Is there a complete gap above band 4 of a rectangular lattice with plane group p2gg?

An atom in the infinite continuum has H = −∇² + V with

V = −2 cos x cos y + 0.8 cos 2x + 1.5 sin x sin 2y.

The coordinates are the phases bᵢ·r of the cell's reciprocal basis, so ∇² = ∂x² + 1.5∂y², with energies in units of ħ²b₁²/2m. Reciprocal vectors G = (h, j) have integer entries, and |G|² = h² + 1.5j². Bound Δ = min E₅(k) − max E₄(k), over the whole Brillouin zone of the primitive cell.

Bounds are rounded outwards (lower ones down, upper ones up), and squared distances are rounded up. Percentages and bounds on Δ come from the printed numbers, unless marked “before rounding” or “by slope”.

Term by term V ≥ −(2×1 + 0.8×1 + 1.5×1) = −4.3, and subdividing the cell proves V ≥ v = −2.53. Treated as separate oscillators (uncertified), the wells give Δ ≈ 2.8.

well at (in units of π) | per primitive cell | V | curvatures κ | quanta √(2κ) | lowest level
(0.60, 0.77) | 4 | −2.53 | 3.90, 9.71 | 2.79, 4.41 | 1.07

Symmetry and time reversal leave 1/4 of the zone, a quadrilateral with corners Γ = (0, 0), X = (1/2, 0), Y = (0, 1/2) and S = (1/2, 1/2), where |k|² ≤ 5/8. Plane waves up to a cutoff give upper bounds. On the rest H(k) ≥ d(G) = (|G| − |k|max)² − 2.53. If every d exceeds 2.3, subtracting Σ V|G⟩⟨G|V/(d − 2.3) over them (Schur) gives a lower matrix, whose levels below 2.3 are lower bounds at every k. Where a coarse search puts the edges, the two matrices give:

G² up to | waves | least d | E₄ at Γ | E₅ at (0, 3/10)
4 | 11 | (√5.5 − 0.791)² − 2.53 ≈ −0.1 | ≤ 1.142, no lower bound | ≤ 1.670, no lower bound
9 | 23 | (√10 − 0.791)² − 2.53 ≈ 3.1 | [0.739, 0.988] | [1.335, 1.492]
17.5 | 51 | (√22 − 0.791)² − 2.53 ≈ 12.7 | [0.94469, 0.94569] | [1.4610, 1.4621]
38.5 | 103 | (√40 − 0.791)² − 2.53 ≈ 28.1 | [0.945168, 0.945181] | [1.461464, 1.461473]

With 103 waves, the symmetry points and corners show that Δ ≤ 1.596 − 0.945 = 0.651:

k | levels for V = 0 | lower bands, roughly | E₄ | E₅
Γ | 0, 1 (×2), 3/2 (×2) | −0.44, 0.29, 0.34 | [0.945, 0.946] | [1.673, 1.674]
X | 1/4 (×2), 7/4 (×4) | −0.23, −0.23, 0.86 | [0.858, 0.859] | [1.709, 1.710]
Y | 3/8 (×2), 11/8 (×4) | −0.16, −0.16, 0.65 | [0.645, 0.646] | [1.595, 1.596]
S | 5/8 (×4), 21/8 (×4) | −0.11, −0.11, 0.47 | [0.467, 0.468] | [2.215, 2.216]

In between, use that H(k) − |k|² is affine in k. Cut the domain into six cells and freeze the four lowest states of each centre. Their top Ritz value is at least E₄ and convex in k, so the corners prove E₄ ≤ 1.086:

corners | top Ritz value there
Γ, (0, 1/4), (1/4, 1/4) | 1.082, 0.940, 0.968
Γ, X, (1/4, 1/4) | 1.086, 1.029, 0.984
(0, 1/4), Y, (1/4, 1/4) | 0.948, 0.737, 0.898
(1/4, 1/4), Y, S | 0.871, 0.806, 0.564
(1/4, 1/4), X, (1/2, 1/4) | 0.870, 1.015, 0.696
(1/4, 1/4), (1/2, 1/4), S | 0.883, 0.667, 0.502

For E₅, cut the domain afresh, and in each cell add to the lower matrix a large multiple of the projector on the centre's four lowest states. That has rank four, so the least eigenvalue μ is still at most E₅. For any point c, μ − |k − c|² is concave in k, so its least value at the corners bounds the whole cell. With rounded entries this gives E₅ ≥ 1.426, as the two worst cells each keep the better bound that the same test gave on a larger cell, from which they were cut:

corners | μ there | c | squared distance to c | least difference | bound kept from a larger cell
Γ, (0, 1/4), (1/4, 1/4) | 1.643, 1.446, 1.441 | (0.13, 0.25) | 0.111, 0.017, 0.015 | 1.426 | –
Γ, X, (1/4, 1/4) | 1.561, 1.547, 1.492 | (0.26, 0.12) | 0.090, 0.080, 0.026 | 1.466 | –
(0, 1/4), Y, (1/8, 3/8) | 1.422, 1.558, 1.513 | (0, 1/4) | 0, 0.094, 0.040 | 1.422 | 1.426 on (0, 1/4), Y, (1/4, 1/4)
(0, 1/4), (1/8, 3/8), (1/4, 1/4) | 1.420, 1.517, 1.562 | (0, 1/4) | 0, 0.040, 0.063 | 1.420 | 1.426 on (0, 1/4), Y, (1/4, 1/4)
(1/4, 1/4), Y, S | 1.548, 1.434, 2.130 | (0.03, 0.47) | 0.121, 0.003, 0.223 | 1.427 | –
(1/4, 1/4), X, S | 1.549, 1.516, 2.167 | (0.4, 0.1) | 0.057, 0.025, 0.250 | 1.491 | –

Conversely, E₄ ≥ 0.945168 at Γ and E₅ ≤ 1.461454 at about (0, 0.298), found by the bisection below, so Δ ≤ 0.516286. The slack is the distance to that, as a share of its size. Now bisect the worst cell repeatedly, each half keeping its parent's bound if that is better. Here the corner values and distances aren't rounded. For comparison, the last column uses only that √(E + 2.53) has slope at most 1 in k, with at least as many cells.

cells | max E₄ ≤ | min E₅ ≥ | Δ ≥ | slack | time | Δ ≥, by slope
2 + 2 | 1.476 | 1.272 | −0.204 | 140% | 27 ms | −2.717
6 + 6 | 1.086 | 1.426 | 0.340 | 34% | 0.1 s | −1.351
24 + 24 | 0.970 | 1.459 | 0.489 | 5.3% | 0.5 s | −0.321
100 + 100 | 0.9465 | 1.4614 | 0.5149 | 0.27% | 2.1 s | 0.182
400 + 100 | 0.945205 | 1.461444 | 0.516239 | 0.0091% | 4.0 s | 0.399

So 0.516239 ≤ Δ ≤ 0.516286, and the gap is complete. Before rounding, the cutoff's uncertainty in the two levels behind the upper bound makes up 45% of this interval. Discarding the cells whose bounds rule them out puts the maximum within 0.12 of Γ and the minimum within 0.006 of (0, 0.298), up to symmetry, so the gap is indirect. The symmetry points and corners alone overestimate Δ by at least 1.595 − 0.946 − 0.5163 = 0.1327. The oscillator estimate is about 5.4 times the gap.

The same proof at other depths gives:

V scaled by | max E₄ | min E₅ | Δ
0.25 | [1.622, 1.623] | [1.386, 1.387] | [−0.237, −0.235]
0.5 | [1.425, 1.426] | [1.423, 1.426] | [−0.003, 0.001]
0.75 | [1.198, 1.199] | [1.460, 1.462] | [0.261, 0.264]
1 | [0.945168, 0.945205] | [1.461444, 1.461454] | [0.516239, 0.516286]

The gap opens between 0.25 and 0.75 times this depth.